Three charges, L = 1 with even parity: finding a lower bound with a short, complete proof

Particles 1 and 2 move with masses 1 and 10 and charges −1 and −1, around a fixed particle 3 of charge 2. The distances of 1 and 2 from 3 are a and b, and from each other u. Throughout, ∇² stands for Σ∇ᵢ²/mᵢ and ∇f·∇g for Σ∇ᵢf·∇ᵢg/mᵢ, summed over the moving particles. E is the lowest level with orbital angular momentum 1 and even parity. In units with ħ = 1, in which the Coulomb energy of unit charges at unit distance is 1,
  H = −∇²/2 + V, with V = −2/a − 2/b + 1/u.
A large variational calculation gives a computed E, which guides the searches but is not used in the proofs. The task is to prove a lower bound without a basis set, and to find an upper bound.

The configurations are |a − b| ≤ u ≤ a + b. The cosines of the triangle's angles at 1, 2 and 3 are c₁ = (a² + u² − b²)/(2au), c₂ = (b² + u² − a²)/(2bu) and c = (a² + b² − u²)/(2ab). The Cartesian coordinates x₁, y₁, x₂, y₂ are measured from 3. The lowest state with angular momentum 0 about the z axis is unique and has no nodes beyond those that its symmetry forces, so it is χ times a function of a, b and u, where χ = x₁y₂ − y₁x₂. As ∇²χ = 0, ∇²(χf) = χΔf, where Δf = ∇²f + 2∇χ·∇f/χ. Then
  |∇a|² = 1, |∇b|² = 1/10, |∇u|² = 11/10, ∇a·∇b = 0, ∇a·∇u = c₁, ∇b·∇u = c₂/10, Δa = 4/a, Δb = 2/(5b), Δu = 22/(5u).

The local energy of φ = χ exp(−S) is
  W = Hφ/φ = V + ΔS/2 − |∇S|²/2.
For any state ψ of this form, integration by parts gives ⟨ψ|H − W|ψ⟩ = ∫|∇ψ − ψ∇φ/φ|²/2 ≥ 0, so E ≥ inf W (Barta's inequality). Here S must be finite inside the region. It may have cusps, but no kink across a surface, which would add a delta function to W. To be checked by hand, the proof must be short, so allow at most 40 terms in the numerator of W minus a constant, as one fraction in a, b and u. Limits are for ε → 0⁺. Proved bounds are rounded outwards.

A beam search adds simple terms to S one at a time, within that limit, with constants sized from the variational calculation. At each step it keeps up to three forms of S, judged by their gap to the computed E and the length of the numerator, and in all it tries about 90. The steps below retrace the start of the winning form, and show in hindsight that all but the last fall short of the final bound. Each new term is compared with others that are picked afterwards, from those that do clearly worse, or from the best few of those that are too long for the search.

Start with S = αa + βb, for which
  W = 2(α − 1)/a + (β − 10)/(5b) + 1/u − α²/2 − β²/20.
A search over simple configurations finds a few that bound inf W from above.
  At a = 1/ε + ε, b = ε, u = 1/ε (particle 2 at 3, particle 1 far away, in line on the same side of 3), εW tends to C₁ = β/5 − 2, which must not be negative.
  At a = ε, b = 0.5, u = 0.5 + ε (particle 1 at 3, in line on opposite sides of 3), εW tends to C₂ = 2α − 2, which must not be negative.
  At a = 1/ε, b = 2/ε, u = 1/ε (both far away, in line on the same side of 3), W tends to W₁ = −α²/2 − β²/20.
So inf W ≤ W₁ + 5C₁ + C₂/2 = −α²/2 − β²/20 + α + β − 11 = −11/2 − (α − 1)²/2 − (β − 10)²/20. Whatever the coefficients, that is at most −5.5.

Some candidates for a term γf, with all the coefficients optimized (computed):
  f | terms in the numerator | best γ | inf W
  a²/(b + u) | 39 | no gain (meaning under about 1% of what is left to gain)
  ab/(a + b) | 16 | 0.55 | −5.24
  (b − u)²/(3 + b + u)² | 112 | no gain
  ln(30 + u²) | 20 | no gain
Another candidate within the limit, ab/(a + b + u), does better at this step. But the winning form has f = ab/(a + b), for which Δf = 2a/(5b(a + b)) + 4b/(a(a + b)) − 3a/(5(a + b)²) − 6b/(a + b)² + 11ab/(5(a + b)³), so that S = αa + βb + γab/(a + b).
The winning form has one more term, ln(3 + a), which raises inf W to about −5.157 (computed). But no short proof is found beyond this step, so stop here.
This step's optimum has α ≈ 0.697, β ≈ 9.45 and γ ≈ 0.551. To leave room to round the coefficients, aim for E ≥ −5.26. No short proof of that is found, so settle for E ≥ −5.3.

Round the coefficients to fractions one at a time, optimizing the rest again. Repeat with larger denominators, and keep the shortest proof found. With S = 3a/4 + 19b/2 + ab/(2(a + b)),
  ∂S/∂a = 3/4 + b/(2(a + b)) − ab/(2(a + b)²) = (3a² + 6ab + 5b²)/(4(a + b)²)
  ∂S/∂b = 19/2 + a/(2(a + b)) − ab/(2(a + b)²) = (20a² + 38ab + 19b²)/(2(a + b)²)
  ∂S/∂u = 0
  ΔS = 3/a + 19/(5b) + a/(5b(a + b)) + 2b/(a(a + b)) − 3a/(10(a + b)²) − 3b/(a + b)² + 11ab/(10(a + b)³)
Multiply W + 5.3 by D = 160abu(a + b)⁴, which is positive, one part at a time:
  D(V + 5.3) = 160a⁵b − 320a⁵u + 640a⁴b² − 1600a⁴bu + 960a³b³ − 3200a³b²u + 640a²b⁴ − 3200a²b³u + 160ab⁵ − 1600ab⁴u − 320b⁵u + 848a⁵bu + 3392a⁴b²u + 5088a³b³u + 3392a²b⁴u + 848ab⁵u
  DΔS/2 = 320a⁵u + 1480a⁴bu + 2792a³b²u + 2736a²b³u + 1504ab⁴u + 400b⁵u
  D|∇S|²/2 = 5abu(3a² + 6ab + 5b²)² + 2abu(20a² + 38ab + 19b²)²
    = 845a⁵bu + 3220a⁴b²u + 4738a³b³u + 3188a²b⁴u + 847ab⁵u
  N = D(W + 5.3) = 160a⁵b + 640a⁴b² − 120a⁴bu + 960a³b³ − 408a³b²u + 640a²b⁴ − 464a²b³u + 160ab⁵ − 96ab⁴u + 80b⁵u + 3a⁵bu + 172a⁴b²u + 350a³b³u + 204a²b⁴u + ab⁵u
Take out factors that can't be negative in any configuration:
  N = 8ab(15a³ + 51a²b + 58ab² + 12b³)(a + b − u) + 40a⁵b + 112a⁴b² + 88a³b³ + 80a²b⁴ + 64ab⁵ + 80b⁵u + 3a⁵bu + 172a⁴b²u + 350a³b³u + 204a²b⁴u + ab⁵u
In the final forms, every term is a product of squares and of factors that are nonnegative in the allowed ranges, so W ≥ −5.3 everywhere, and E ≥ −5.3.

For an upper bound, try ψ = χP exp(−S), with S = αa + βb + γu and P a polynomial. With the parameters optimized (computed), a constant polynomial gives −5.126. Add up to three more terms, one at a time, for as long as each closes at least 5% of the gap to the computed E and leaves the working short.
For the first of them, eight candidates are tried. The best, (a − b)², would give −5.126, which gains too little, so it is not kept.

Take S = 9a/17 + 10b − u/37 and P = 1. By the variational principle E ≤ ⟨W⟩, where ⟨X⟩ is the mean of X with weight |χ|² exp(−2S). Here
  W = V + ΔS/2 − |∇S|²/2 = −16/(17a) + 174/(185u) − 40676169/7912820 + 9c₁/629 + c₂/37
Put a = q + v, b = q + w and u = v + w. The volume element times |χ|² is proportional to qvw(q + v)(q + v + w)(q + w)(v + w), with q from 0 to ∞, v from 0 to ∞ and w from 0 to ∞. Every integrand is then a polynomial times an exponential, and ∫qⁿ exp(−kq) = n!/kⁿ⁺¹. This gives ⟨1/a⟩ ≈ 0.2512, ⟨1/u⟩ ≈ 0.2505, ⟨c₁⟩ ≈ 0.9975 and ⟨c₂⟩ ≈ 0.05281.
With the exact means, ⟨W⟩ ≈ −5.1257, which proves E ≤ −5.125.

Together, −5.3 ≤ E ≤ −5.125, a window of 0.175. The continuum for this symmetry starts at −5 (the symmetry rules out s orbitals), so the state is bound.